Two qubits with antisymmetric exchange, and one mode with transverse coupling

With Pauli matrices X, Y, Z and an untruncated oscillator a, in units of a's quantum,
H = 1.5(Z₁ + Z₂) − 0.5(X₁Z₂ − Z₁X₂) + a†a + (X₁ + 0.5X₂)(a + a†).
Bound the ground energy E from below, by sums of squares and by constraints on the ground state's moments.

Bounds are rounded outwards (lower ones down, upper ones up). Gaps and percentages come from the printed numbers, unless stated otherwise.

H is real. A Ritz state with up to 16 quanta gives E ≤ −3.7055203, which is S ≈ 0.543 below the uncoupled level at −3.1623. Dropping the square A†A with A = X₁ + 0.5X₂ + a leaves −1.25 + 1.5(Z₁ + Z₂) − X₁X₂ − 0.5(X₁Z₂ − Z₁X₂), so E ≥ −4.5667, a gap of 1.6 S.

Any other squares A†A may be dropped too, if what remains acts on the qubits alone. Letting A combine a, a† and qubit operators of the same symmetry gives −3.7905, closing 90% of that gap. Further terms in A, the best pair first, with the runners-up in brackets:
Z₁a and Z₁a†: −3.7379, 96% closed (in their place, the pair with X₁X₂a would reach about −3.7440 and that with X₂a −3.7463).
X₂a and X₂a†: −3.7160, 99% closed (in their place, the pair with Z₁X₂a would reach about −3.7160 and that with X₁a −3.7206).

Pruned and rounded, such a certificate is H = R + Σ Qᵢⱼvᵢ†vⱼ, with Q positive semidefinite and given by its lower triangle:
v = (X₁, iY₁, X₂, iY₂, iY₁X₂, Y₁Y₂, Z₁X₂, iZ₁Y₂, a, a†),
Q = [1.008; −0.499, 0.41; 0.526, −0.499, 0.63; −0.532, 0.435, −0.533, 0.467; −0.156, 0.128, −0.156, 0.136, 0.042; −0.014, 0.15, −0.22, 0.161, 0.047, 0.13; 0.018, −0.2, 0.292, −0.213, −0.062, −0.17, 0.228; −0.121, 0.099, −0.121, 0.105, 0.031, 0.036, −0.048, 0.026; 0.814, −0.24, 0.183, −0.256, −0.075, 0.135, −0.179, −0.058, 0.827; 0.186, −0.24, 0.317, −0.256, −0.075, −0.135, 0.179, −0.058, 0, 0.173].
Expanding reproduces H's terms with oscillators, here up to adjoints:
X₁a: 0.814 + 0.186 = 1
X₂a: 0.183 + 0.317 = 0.5
a†a: 0.827 + 0.173 = 1
iY₁a: 0.24 − 0.24 = 0
iY₂a: 0.256 − 0.256 = 0
iY₁X₂a: 0.075 − 0.075 = 0
Y₁Y₂a: 0.135 − 0.135 = 0
Z₁X₂a: −0.179 + 0.179 = 0
iZ₁Y₂a: 0.058 − 0.058 = 0
What remains is R = −3.114 + 0.196X₁ − 0.292Z₁ − 0.256X₂ + 0.244Z₂ − 0.652X₁X₂ − 0.098X₁Z₂ − 0.628Y₁Y₂ + 0.188Z₁X₂ − 0.668Z₁Z₂, whose lowest eigenvalue gives E ≥ −3.839. This short version closes 85% of the first gap.

Allowing every A that is linear in the oscillator is the same as minimizing ⟨H⟩ over moments of degree 2 with all ⟨A†A⟩ ≥ 0, and gives −3.7080. An eigenstate also has ⟨[H, O]⟩ = 0, which that optimum violates. Of the most violated cases, these four gain most, with shares from unrounded bounds:
[H, X₂a²] = −a − 2X₁X₂a − 2X₂a² + 3iY₂a² − iX₁Y₂a² has the mean 0.069. Imposed alone, it closes 10% of what is left.
[H, Z₂a] = −0.5iY₂ − X₁Z₂ − Z₂a − iZ₁Y₂a − i(Y₂a² + Y₂a†a) has the mean −0.017. Imposed alone, it closes 7.3% of what is left.
[H, X₁a] = −1 − 0.5X₁X₂ − X₁a + 3iY₁a + iY₁X₂a has the mean 0.011. Imposed alone, it closes 3.1% of what is left.
[H, Z₁a] = −iY₁ − 0.5Z₁X₂ − Z₁a + iY₁Z₂a − 2i(Y₁a² + Y₁a†a) has the mean −0.014. Imposed alone, it closes 1.9% of what is left.
A ground state has ⟨O†[H, O]⟩ ≥ 0 as well, since O cannot lower its energy. One case limits the fourth moment:
O = a²: ⟨2X₁a†²a + X₂a†²a + 2a†²a²⟩ ≤ 0.

In the table O runs over the products whose commutator fits the degree, and ⟨Oᵢ†[H, Oⱼ]⟩ is a positive matrix.
constraints | moments | lower bound | gap/S | time
degree 2: squares | 51 | −3.7080 | 0.0046 | 20 ms
and [H, O] | 51 | −3.70571 | 3.5e-4 | 20 ms
and O†[H, O] | 51 | −3.70565 | 2.4e-4 | 50 ms
degree 4: squares alone | 125 | −3.7080 | 0.0046 | 60 ms
and O†[H, O] for O = a² | 125 | −3.70632 | 0.0015 | 50 ms
and [H, O] | 125 | −3.705614 | 1.7e-4 | 60 ms
and O†[H, O] | 125 | −3.7055219* | 2.9e-6 | 0.3 s
*Proved, but the solver was too inaccurate to tell whether these constraints give more.
Squares of degree 4 alone gain nothing, as their quartic terms cannot cancel. The solver's residuals are bounded with the ground state's ‖aᵏψ‖ ≤ 1.5ᵏ, which follows from taking those powers for O. Maximizing ⟨H⟩ under the last row's constraints gives E ≤ −3.7055187 with no trial state.

With ⟨H⟩ held below the Ritz bound, the sixth row encloses these moments of the equal mixture of ground states:
moment | first row's optimum (uncertified) | proved
⟨Z₁⟩ | −0.571 | [−0.572, −0.569]
⟨Z₂⟩ | −0.902 | [−0.907, −0.905]
⟨X₁Z₂⟩ | 0.623 | [0.635, 0.642]
⟨Z₁X₂⟩ | −0.028 | [−0.022, −0.017]
⟨X₁a⟩ | −0.803 | [−0.797, −0.793]
⟨X₂a⟩ | −0.418 | [−0.410, −0.407]
⟨a²⟩ | 1.012 | [0.997, 1.002]
⟨a†a⟩ | 0.849 | [0.834, 0.841]